The best shape of cluster for the site-dependent Hubbard model on a chain with triangles, hexagons and five sites per cell at n = 1

Spin-½ electrons move on an infinite one-dimensional lattice with sites A, B, C, D and E in each cell. Each cell's bonds, with the far end's cell offset in brackets, are of three types:
  α: A–D, D–E, A–C(1), C–E(1)
  β: B–C, B–D
  γ: C–D
Coordination numbers are 2 for A, B and E, and 4 for C and D.

  H = −Σ_bonds t T_ij + Σ_sites U d_i,

with T_ij = Σ_σ (c†_iσ c_jσ + h.c.), n_i = n_i↑ + n_i↓ and d_i = n_i↑ n_i↓. Here t = 1; U = 0 on A and E; U = 12 on B, C and D. There is n = 1 electron per site, and e is the ground-state energy per site.

Which of these clusters of six sites gives the highest lower bound on e? Sites are named by position, so B1 is site B of cell 1.
  (a) A0 B0 D0 C1 D1 E2
  (b) A0 B0 D0 E0 C1 D1
  (c) A0 B0 C0 C1 D1 E1
  (d) A0 B0 C0 D0 C1 E2
  (e) A0 B0 C0 D0 E0 C1
  (f) A0 B0 C0 D0 B1 C1
  (g) A0 B0 C0 D0 C1 D1
  (h) A0 B0 C0 D0 C1 E1
  (i) A0 B0 C0 D0 E0 E1

Bounds are rounded outwards (lower ones down, upper ones up). Gaps come from the printed numbers.

Averaging a ground state over the lattice's symmetries keeps its energy and gives equivalent terms equal means. The equivalent sites are A ~ E and C ~ D. So if a cluster operator h has the same total coefficient, for each type of term, as one cell of H − μ Σ n_i, then 5e − 5μ = ⟨h⟩, which is at least the lowest level λ of h over all sectors of particle number and Sᶻ. Each bound has its own best μ, and a cluster's means refer to a mixture of the lowest states of h with the right density. A cell has four α bonds, two β bonds and one γ bond, so with the sites numbered as listed, equal weights are:
cluster | bonds | shape | weight of a bond (α, β, γ) | of a site (A, B, C)
(a) | α 13 14 46, β 23, γ 45 | tree | 4/3, 2, 1 | 1, 1, 2/3
(b) | α 13 15 34, β 23, γ 56 | tree | 4/3, 2, 1 | 1, 1, 2/3
(c) | α 14 36 56, β 23, γ 45 | path | 4/3, 2, 1 | 1, 1, 2/3
(d) | α 14 15 56, β 23 24, γ 34 | triangle, three dangling sites | 4/3, 1, 1 | 1, 1, 2/3
(e) | α 14 16 45, β 23 24, γ 34 | triangle, three dangling sites | 4/3, 1, 1 | 1, 1, 2/3
(f) | α 14 16, β 23 24 56, γ 34 | triangle, three dangling sites | 2, 2/3, 1 | 2, 1/2, 2/3
(g) | α 14 15, β 23 24, γ 34 56 | triangle, three dangling sites | 2, 1, 1/2 | 2, 1, 1/2
(h) | α 14 15 36, β 23 24, γ 34 | triangle, three dangling sites | 4/3, 1, 1 | 1, 1, 2/3
(i) | α 14 36 45, β 23 24, γ 34 | triangle, three dangling sites | 4/3, 1, 1 | 2/3, 1, 1

Upper bounds come from trial states. Uncorrelated sites, filled at random so as to minimize just the on-site terms, have energy 0. A Hartree–Fock state in a doubled cell (local spins up to 0.36, hardly any net spin) gives e ≤ −0.8466. Matrix-product states of bond dimension 16, 40 and 100 give e ≤ −0.9700, −0.9907 and −0.9949. A gap is the distance from a lower bound to −0.9949, relative to the energy 0.9949 gained over the uncorrelated sites.

Each bound is at its best μ. N lists the particle numbers in one optimal mixture, with uncertified probabilities.
cluster | equal weights | optimized weights | gap | N | seconds
(a) | −1.2635 | −1.2117 | 22% | 5 (0.40), 6 (0.60) | 0.5
(b) | −1.2450 | −1.1744 | 18% | 5 (0.38), 6 (0.62) | 0.5
(c) | −1.3317 | −1.2606 | 27% | 5 (0.37), 6 (0.63) | 0.4
(d) | −1.2813 | −1.2080 | 21% | 5 (0.38), 6 (0.62) | 0.4
(e) | −1.2340 | −1.0554 | 6.1% | 5 (0.41), 6 (0.59) | 0.7
(f) | −1.2905 | −1.2164 | 22% | 4 (0.01), 5 (0.99) | 0.6
(g) | −1.3333 | −1.2215 | 23% | 4 (0.26), 5 (0.74) | 0.6
(h) | −1.2553 | −1.2025 | 21% | 5 (0.37), 6 (0.63) | 0.4
(i) | −1.1540 | −1.0636 | 6.9% | 6 (0.35), 7 (0.65) | 0.6

Cluster (e) is best after optimization, while with equal weights (i) is best. Reweighting helps (e) most, by 0.1786.

The weights of (c), at μ = 0.86, round to
  h = −0.34 T_14 − 1.99 T_36 − 1.67 T_56 − 2 T_23 − T_45 + 12 d_2 + 12.94 d_3 + 3.21 d_4 + 7.85 d_5 − 0.03 n_1 − 1.69 n_6 − 0.86 n_2 − 1.05 n_3 − 0.03 n_4 − 0.64 n_5.
With 0, 1, 2, … electrons the lowest levels are about 0.00, −4.34, −8.07, −9.74, −10.45, −10.603, −10.603, −10.03, −8.62, −4.83, 2.89, 13.69, 27.40. The proved minimum gives e ≥ [−10.6031 + 0.86 × 5]/5 ≥ −1.2607. A separate certificate, not shown, has less rounded coefficients, and its own minimum over all particle numbers gives −1.2606.

The weights of (i), at μ = 0.27, round to
  h = −3.99(T_14 + T_45)/2 − 0.01 T_36 + 0.05 T_23 − 2.05 T_24 − T_34 + 12 d_2 + 0.47 d_3 + 23.53 d_4 − 0.53(n_1 + n_5)/2 − 0.01 n_6 − 0.27 n_2 + 0.01 n_3 − 0.55 n_4.
The levels are about 0.00, −4.02, −6.11, −6.37, −6.638, −6.655, −6.669, −6.668, −6.662, −6.25, −2.85, 9.59, 33.30. The proved minimum gives e ≥ [−6.6688 + 0.27 × 5]/5 ≥ −1.0638. A separate certificate with less rounded coefficients gives −1.0636.

For (e), at μ = 0.31, h is the sum over rows of the coefficient times the average of the operators.
operators | equal share | mean at equal shares (uncertified) | optimized coefficient, rounded
T_ij on α bonds, total −4:
  T_14 | 1/3 | 0.75 | −1.99
  T_16 | 1/3 | 1.53 | −0.21
  T_45 | 1/3 | 1.11 | −1.8
T_ij on β bonds, total −2:
  T_23 | 1/2 | 0.95 | 0.05
  T_24 | 1/2 | 0.69 | −2.05
d_i on C and D, total 24:
  d_3 | 1/3 | 0.02 | 0.49
  d_4 | 1/3 | 0.04 | 22.74
  d_6 | 1/3 | 0.02 | 0.77
n_i on A and E, total −0.62:
  n_1 | 1/2 | 1.38 | −0.5
  n_5 | 1/2 | 1.65 | −0.12
n_i on C and D, total −0.62:
  n_3 | 1/3 | 0.71 | 0.01
  n_4 | 1/3 | 0.63 | −0.53
  n_6 | 1/3 | 0.54 | −0.1
The terms that leave no choice add −T_34 + 12 d_2 − 0.31 n_2.
The levels are about 0.00, −3.93, −6.03, −6.43, −6.813, −6.827, −6.827, −6.77, −6.36, −5.65, −2.42, 9.96, 32.90. The proved minimum gives e ≥ [−6.8272 + 0.31 × 5]/5 ≥ −1.0555. A separate certificate with less rounded coefficients gives −1.0554. Equal weights let ⟨T_16⟩ exceed ⟨T_14⟩ by 0.78, and the optimum brings both to about 0.95.

The gap 0.0605 of (e) splits among the terms of H by the difference of their uncertified means:
term | coefficient per site | mean in the bound | in the best trial state | part of the gap
T_ij on α bonds | −0.8 | 0.952 | 0.896 | 0.045
T_ij on β bonds | −0.4 | 0.711 | 0.664 | 0.019
T_ij on γ bonds | −0.2 | 0.510 | 0.505 | 0.001
d_i on B | 2.4 | 0.0048 | 0.0051 | 0.001
d_i on C and D | 4.8 | 0.017 | 0.016 | −0.005

Two shapes can share H, each adding its own λ. Pairing (e) with (a), (b), (c), (d), (f), (g), (h) or (i) gains nothing at this precision.

Result: −1.0554 ≤ e ≤ −0.9949, a gap of 6.1%. The lower bound comes from the separate certificate for cluster (e). The best mean-field energy found, −0.8466, is too high by 0.1483 to 0.2088.

With U tripled, the optimized bounds become (a) −1.1283, (b) −1.0873, (c) −1.1566, (d) −1.1045, (e) −0.9852, (f) −1.1174, (g) −1.1194, (h) −1.0959 and (i) −0.9944, so the lead is unchanged.